A moment bootstrap for the t–J model on a chain with four-rings and four sites per cell at n = 3/4

Spin-½ electrons move on an infinite one-dimensional lattice with sites A, B, C and D in each cell, and the operators c are projected so that no site is doubly occupied. Each cell's bonds, with the far end's cell offset in brackets, are of three types:
  α: A–B, A–C
  β: B–D, C–D
  γ: C–D(1), D–B(1)
Coordination numbers are 2 for A, 3 for B and C, and 4 for D.

  H = Σ_bonds [−t T_ij + J(S_i·S_j − (1/4) n_i n_j)],

with T_ij = Σ_σ (c†_iσ c_jσ + h.c.), n_i = n_i↑ + n_i↓ and S_i the spin at i. Here t = 1 and J = 0.2. There are n = 3/4 electrons per site, or 3 per cell, and e is the ground-state energy per site. Which families of operators raise the lower bound on e most?

Bounds on e are rounded outwards (lower ones down, upper ones up). Gaps and percentages come from the rounded bounds.

For any operators O_a, the matrix ⟨O_a† O_b⟩ is positive semidefinite. The expectation values (moments) of a ground state averaged over the symmetries of H obey this. So the least energy of all symmetric moments that do, and that have the given density, is a lower bound, which a sum of squares certifies. Sites are named by position, so B1 is site B of cell 1. The equations of motion
  [c↑(A0), H] = −[c↑(B0) + c↑(C0)] − 0.05 [n(B0) + n(C0)] c↑(A0) + 0.1([S(B0) + S(C0)]·σ c(A0))↑ + 0.5 n(A0) [c↑(B0) + c↑(C0)] − (S(A0)·σ [c(B0) + c(C0)])↑,
  [c↑(B1), H] = −[c↑(D0) + c↑(A1) + c↑(D1)] − 0.05 [n(D0) + n(A1) + n(D1)] c↑(B1) + 0.1([S(D0) + S(A1) + S(D1)]·σ c(B1))↑ + 0.5 n(B1) [c↑(D0) + c↑(A1) + c↑(D1)] − (S(B1)·σ [c(D0) + c(A1) + c(D1)])↑,
  [c↑(D1), H] = −[c↑(C0) + c↑(B1) + c↑(C1) + c↑(B2)] − 0.05 [n(C0) + n(B1) + n(C1) + n(B2)] c↑(D1) + 0.1([S(C0) + S(B1) + S(C1) + S(B2)]·σ c(D1))↑ + 0.5 n(D1) [c↑(C0) + c↑(B1) + c↑(C1) + c↑(B2)] − (S(D1)·σ [c(C0) + c(B1) + c(C1) + c(B2)])↑
suggest which O to try, with σ the Pauli matrices.

Positive density matrices on single bonds, kept throughout, give e ≥ −0.9268. At that optimum the amplitudes g = ⟨c†_i↑ c_j↑⟩ around site D have Σg² = 4 × 0.1536² ≈ 0.094, within Pauli's limit ⟨n↑⟩(1 − ⟨n↑⟩) = 0.314 × 0.686 ≈ 0.215. Operators are taken from windows: those of radius 0 to 2, counted in bonds, around the sites C0 D1 hold 2, 7 and 12 sites. Taking as O every c_i and c†_i in the largest window gains nothing at this precision. That optimum has Σg² = 4 × 0.1536² ≈ 0.094. The site is empty, spin up or spin down with probabilities 0.372, 0.314 and 0.314, and Cauchy–Schwarz limits Σg² to 0.372 × 0.314 ≈ 0.117.

Upper bounds come from trial states. Uncorrelated sites, filled at random, have energy −27/640. A Fermi sea with one fixed spin direction on each site (a net spin of 0.38 per site) gives e ≤ −0.5647. Matrix-product states of bond dimension 16, 40 and 100 give e ≤ −0.6337, −0.6384 and −0.6397. A gap is the distance from a lower bound to −0.6397, relative to the energy −27/640 + 0.6397 ≈ 0.5975 gained over the uncorrelated sites.

Each round now tries every remaining family and keeps the best. One-site operators fill the window of radius 2, and the others that of radius 1, which has 7 bonds. Here a pair i, j is a bond; a triple i, j, k is any three connected sites; l is two bonds from i; ñ_i = n_i − 2/3. Adjoints and all spin components are included. The 5-site ρ is the density matrix of the sites A0 B0 C0 D0 B1. A ground state also has ⟨[H, O]⟩ = 0, which is tried for number-conserving O of low degree whose equation needs no new moments. Trials above a size limit were skipped. Each entry is the rise of the rounded lower bound, in percent of the distance 0.2871 from −0.9268 to the upper bound, and 0 stands for anything under 0.05.
family | new moments at first | round 1 | round 2 | round 3 | round 4 | round 5 | round 6
{n_i, S_i, c†_i c_j} | 174 | 41.1 | 1.0 | 1.8 | 0.9 | 0.3 | kept
c_i c_j | 34 | 0 | 1.7 | 1.6 | 0.7 | 0 | 0
ñ_i c_j | 121 | 21.8 | 2.7 | 2.5 | 1.4 | kept | kept
S_i c_j | 164 | 63.2 | kept | kept | kept | kept | kept
S_i S_j | 41 | 5.3 | 0 | 0 | 0 | 0 | 0.1
c†_i c_j c_k | 986 | 12.4 | 4.2 | not tried | not tried | not tried | not tried
ñ_i ñ_j c_k | 485 | 10.1 | 2.0 | 2.2 | not tried | not tried | not tried
c_i c_j c_k | 379 | 0 | 0 | 0 | 0.1 | 0 | 0
c†_i c_l | 103 | 0 | 0 | 0 | 0 | 0 | 0.5
ñ_i c_l | 181 | 0 | 0.3 | 0.8 | 0.7 | not tried | not tried
S_i c_l | 277 | 0 | 3.0 | 3.2 | kept | kept | kept
5-site ρ | 546 | 53.1 | 9.6 | kept | kept | kept | kept
⟨[H, O]⟩ = 0 | 0 | no equations | no equations | 0 | 0.1 | 0.1 | 0.1
Once S_i c_j is in, the gain from S_i c_l grows from 0% to 3.0%. Once S_i c_j is in, the gain from c_i c_j grows from 0% to 1.7%. Most of what 5-site ρ offered in round 1 is also supplied by S_i c_j. Most of what {n_i, S_i, c†_i c_j} offered in round 1 is also supplied by S_i c_j.

In the ladder each row adds to those above it. The last columns are some uncertified means at one optimum. Sums and limits use their unrounded values.
added | moments | largest matrix | seconds for this solve alone | lower bound | gap | T_ij on α | S_i·S_j on α | T_ij on β | S_i·S_j on β | T_ij on γ | Σg² | its Cauchy–Schwarz limit
bonds only | 12 | 2 | <0.1 | −0.9268 | 48% | 0.350 | −0.469 | 0.615 | −0.281 | 0.615 | 0.094 | 0.117
c_i | 35 | 12 | <0.1 | −0.9268 | 48% | 0.350 | −0.469 | 0.615 | −0.281 | 0.615 | 0.094 | 0.117
S_i c_j | 199 | 26 | <0.1 | −0.7453 | 18% | 0.431 | −0.268 | 0.458 | −0.082 | 0.433 | 0.050 | 0.106
5-site ρ | 706 | 30 | 0.8 | −0.7176 | 13% | 0.397 | −0.120 | 0.417 | −0.064 | 0.478 | 0.050 | 0.109
S_i c_l | 1045 | 44 | 1 | −0.7084 | 11% | 0.406 | −0.134 | 0.399 | −0.056 | 0.472 | 0.048 | 0.108
ñ_i c_j | 1253 | 58 | 1 | −0.7045 | 11% | 0.405 | −0.133 | 0.394 | −0.067 | 0.464 | 0.046 | 0.108
{n_i, S_i, c†_i c_j} | 1346 | 58 | 2 | −0.7037 | 11% | 0.400 | −0.143 | 0.394 | −0.077 | 0.464 | 0.046 | 0.108
c†_i c_l | 1500 | 58 | 3 | −0.7022 | 10% | 0.393 | −0.157 | 0.395 | −0.084 | 0.464 | 0.046 | 0.108
A spin with four neighbours has Σ_j S_i·S_j ≥ −1.5. In the row 'c_i', site D holds a spin with probability 0.628, which allows −0.942, yet the sum is −1.123. The later rows respect this to 0.01 at that site.

From the bound −0.7022 after round 6, leaving out 5-site ρ costs 0.0261; S_i c_j costs 0.0204; c_i costs 0.0188; S_i c_l costs 0.0043; {n_i, S_i, c†_i c_j} costs 0.0023; c†_i c_l costs 0.0015; ñ_i c_j costs 0.0015.

The gap 0.0625 of the best bound splits among the terms of H by the difference of their uncertified means:
term | coefficient per site | mean in the bound | in the best trial state | part of the gap
T_ij on α bonds | −0.5 | 0.393 | 0.299 | 0.047
n_i n_j on α bonds | −0.025 | 0.575 | 0.617 | −0.001
T_ij on β bonds | −0.5 | 0.395 | 0.415 | −0.010
S_i·S_j on β bonds | 0.1 | −0.084 | −0.070 | 0.001
T_ij on γ bonds | −0.5 | 0.464 | 0.427 | 0.019
S_i·S_j on γ bonds | 0.1 | −0.144 | −0.089 | 0.006
Three smaller terms, not listed, make up 0.001.

Result: −0.7022 ≤ e ≤ −0.6397, a gap of 10%. The best mean-field energy found, −0.5647, is too high by 0.0750 to 0.1375.